The lowest Pᵉ level of four bosons on a centre of charge 10: Temple's bound with correlated Gaussians

Four identical spinless bosons of unit mass and charge −1 move around a fixed charge Z = 10. In the continuum and in atomic units, H = Σᵢ(pᵢ²/2 − 10/rᵢ) + Σᵢ<ⱼ 1/rᵢⱼ. The sector Pᵉ has L = 1 and even parity, with multiplets at E₁ ≤ E₂ ≤ …. Enclose E₁.

Bounds and ranges are rounded outwards (lower ends down, upper ends up), with c, η and U − E₁ rounded up, and ρ − U and ρ − E₁ down. The tables' gaps and shares come from the printed numbers.

Without repulsion Pᵉ begins with 1s²2p3p at −118.06; 1s²2p4p at −115.625. With hydrogenic orbitals of charge ζ, the repulsion in 1s²2p3p Pᵉ is, in Slater integrals, F⁰(1s,1s) + 2F⁰(1s,2p) + 2G¹(1s,2p)/3 + 2F⁰(1s,3p) + 2G¹(1s,3p)/3 + F⁰(2p,3p) − F²(2p,3p)/5 − G⁰(2p,3p) + G²(2p,3p)/5 ≈ (5/8 + 118/243 + 224/6561 + 1783/8192 + 297/32768 + 0.09394 − 2022/390625 − 0.009909 + 0.002265)ζ ≤ 1.4526ζ. So E₁ ≤ (85/72)(ζ² − 20ζ) + 1.4526ζ, or −103.976 at ζ = 9.38. Temple's inequality needs a proved ρ ≤ E₂ above the trial energy U, and −115.625 falls 12 short of this one. Bazley's inequality 1/r₁₂ ≥ P(P r₁₂ P)⁻¹P gives solvable Hamiltonians below H, where P projects on pairs from a set of hydrogenic and compact Slater-type orbitals. All omitted orbitals of each l are lowered to the first of them (marked ≥) and feel no repulsion, so the lowest state that uses one is infinitely degenerate, and caps every bound.
orbitals | states | cap (core + omitted orbitals) | E₁ ≥ | E₂ ≥
no repulsion | – | – | −118.06 | −115.625
1s, 2p–4p | 21 | S + ≥3d, ≥3d at −106.52 | −106.91 | −106.52
1s, 2p–5p, 3d | 104 | P° + ≥6p at −105.19 | −106.87 | −105.48
1s, 2p–5p, 3d + 2 compact | 265 | P° + ≥6p at −104.05 | −105.72 | −104.34
1s, 2p–5p, 3d + 5 compact | 870 | P° + ≥6p at −103.64 | −105.27 | −103.91
1s, 2p–5p, 3d + 9 compact | 2952 | P° + ≥6p at −103.46 | −105.05 | −103.72
1s, 2p–5p, 3d + 25 compact | 56499 | P° + ≥6p at −103.30 | −104.84 | −103.53
We take ρ = −103.53.

Let ψ be a normalized sum of Gaussians exp(−Σ aᵢⱼ rᵢ·rⱼ) times one component of u × v, with u and v linear in the rᵢ, projected on Pᵉ. Put U = ⟨H⟩, R = (H − U)ψ and σ = ‖R‖. No spectrum lies between E₁ and ρ, so ⟨(H − E₁)(H − ρ)⟩ ≥ 0, which is Temple's E₁ ≥ U − σ²/(ρ − U). Gaussians lack cusps, so it can pay to discount R at high momenta. Inserting a weight 1/(H + c) > 0 replaces σ² by (ρ + c)⟨R,(H + c)⁻¹R⟩. Split H into kinetic and potential energy, T + V. In this sector H ≥ −104.84, so a dilation gives 0.9T + V ≥ −104.84/0.9. Hence H + c ≥ 0.1(T + 40) for c = 120.5 ≥ 0.1 × 40 + 104.84/0.9. As (ρ + c)/0.1 ≤ 170, the weighted bound is E₁ ≥ U − 170η/(ρ − U), for any η ≥ ⟨R,(T + 40)⁻¹R⟩. In ball arithmetic, with gaps relative to a binding energy of about 2.90:
Gaussians | U | ρ − U | σ² | Temple | η | weighted | its gap | seconds
1 | −95.15 | not positive | 5780 | no bound | 7.90 | no bound | – | 0.1
8 | −104.520 | 0.990 | 1750 | −1873 | 0.146 | −129.6 | 865% | 1.3
30 | −104.6912 | 1.16 | 578 | −603 | 0.00929 | −106.06 | 47% | 8.2
80 | −104.70265 | 1.17 | 185 | −263 | 9.01×10⁻⁴ | −104.834 | 4.5% | 34
200 | −104.703539 | 1.17 | 65.9 | −161.1 | 7.07×10⁻⁵ | −104.7139 | 0.36% | 200
450 | −104.703599 | 1.17 | 17.9 | −120.1 | 1.06×10⁻⁵ | −104.70514 | 0.053% | 910

To get η, use 1/(T + 40) ≤ 2.61 Σ t·exp(−tT) over t = 0.01, 0.001, …. For three of the bases, here is ⟨R,exp(−tT)R⟩ with its rounded share of the sum. At all smaller t it's replaced by σ².
t | eight Gaussians | 80 Gaussians | 450 Gaussians
0.01 | 1.25 (22%) | 0.00674 (20%) | 8.59×10⁻⁵ (21%)
0.001 | 20.6 (37%) | 0.111 (32%) | 0.00161 (40%)
10⁻⁴ | 146 (26%) | 0.864 (25%) | 0.00869 (22%)
10⁻⁵ | 615 (11%) | 4.36 (13%) | 0.0317 (7.9%)
10⁻⁶ | – | 16.1 (4.7%) | 0.123 (3.1%)
10⁻⁷ | – | – | 0.473 (1.2%)
the rest | 1750 (3.5%) | 185 (6.0%) | 17.9 (4.9%)

The last bound loses 170 × 1.06×10⁻⁵/1.17 = 0.00154, where Temple's loses 17.9/1.17 = 15.3. Down the ladder the residual's effective kinetic energy σ²/η runs 730, 12000, 62000, 210000, 930000, 1.7×10⁶, against ⟨T⟩ ≈ 105. The earlier U lie 1.2, 1.3, 1.3, 1.1 and 0.85 times their η above the last U, whereas the bound has to allow for an error of 145η. The weighted bound first beats the comparison's −104.84 at 80 Gaussians. With ρ = −115.625, −106.52 or −105.48 there would be no bound. Choosing the share of T and c afresh, the last gap would be 0.16% with ρ = −104.34, 0.077% with ρ = −103.91, 0.063% with ρ = −103.72 and 0.048% if ρ reached −103.39, a separate upper bound on E₂.

Thus −104.70514 ≤ E₁ ≤ −104.703599, with the lower bound from the weighted column at 450 Gaussians. A core with L = 0 and even parity can't couple with a free boson to Pᵉ. The Pᵉ continuum starts at the lowest P° level of three bosons, which a separate calculation puts in [−101.8003, −101.8000]. So E₁ is bound by 2.9032 to 2.9052. By Eckart, at most (U − E₁)/(ρ − E₁) ≤ 0.00155/1.17 ≤ 0.0014 of ψ's weight is in other levels. Uncertified, ψ has ⟨rᵢ⟩ = 0.6597, ⟨rᵢⱼ⟩ = 1.129, ⟨1/rᵢ⟩ = 5.5400 and ⟨1/rᵢⱼ⟩ = 2.032, so ⟨V⟩ = −40 × 5.5400 + 6 × 2.032 ≈ −209.4.

The same method at other charges:
Z | ρ without repulsion | ρ with Bazley's | Gaussians | U | η | weighted
4 | −18.5 | −14.2531 | 450 | −14.2259965 | 3.85×10⁻⁶ | no bound
6 | −41.625 | −34.733 | 450 | −34.9473369 | 5.71×10⁻⁶ | −34.94856
18 | −374.625 | −352.14 | 450 | −357.533702 | 4.52×10⁻⁵ | −357.53786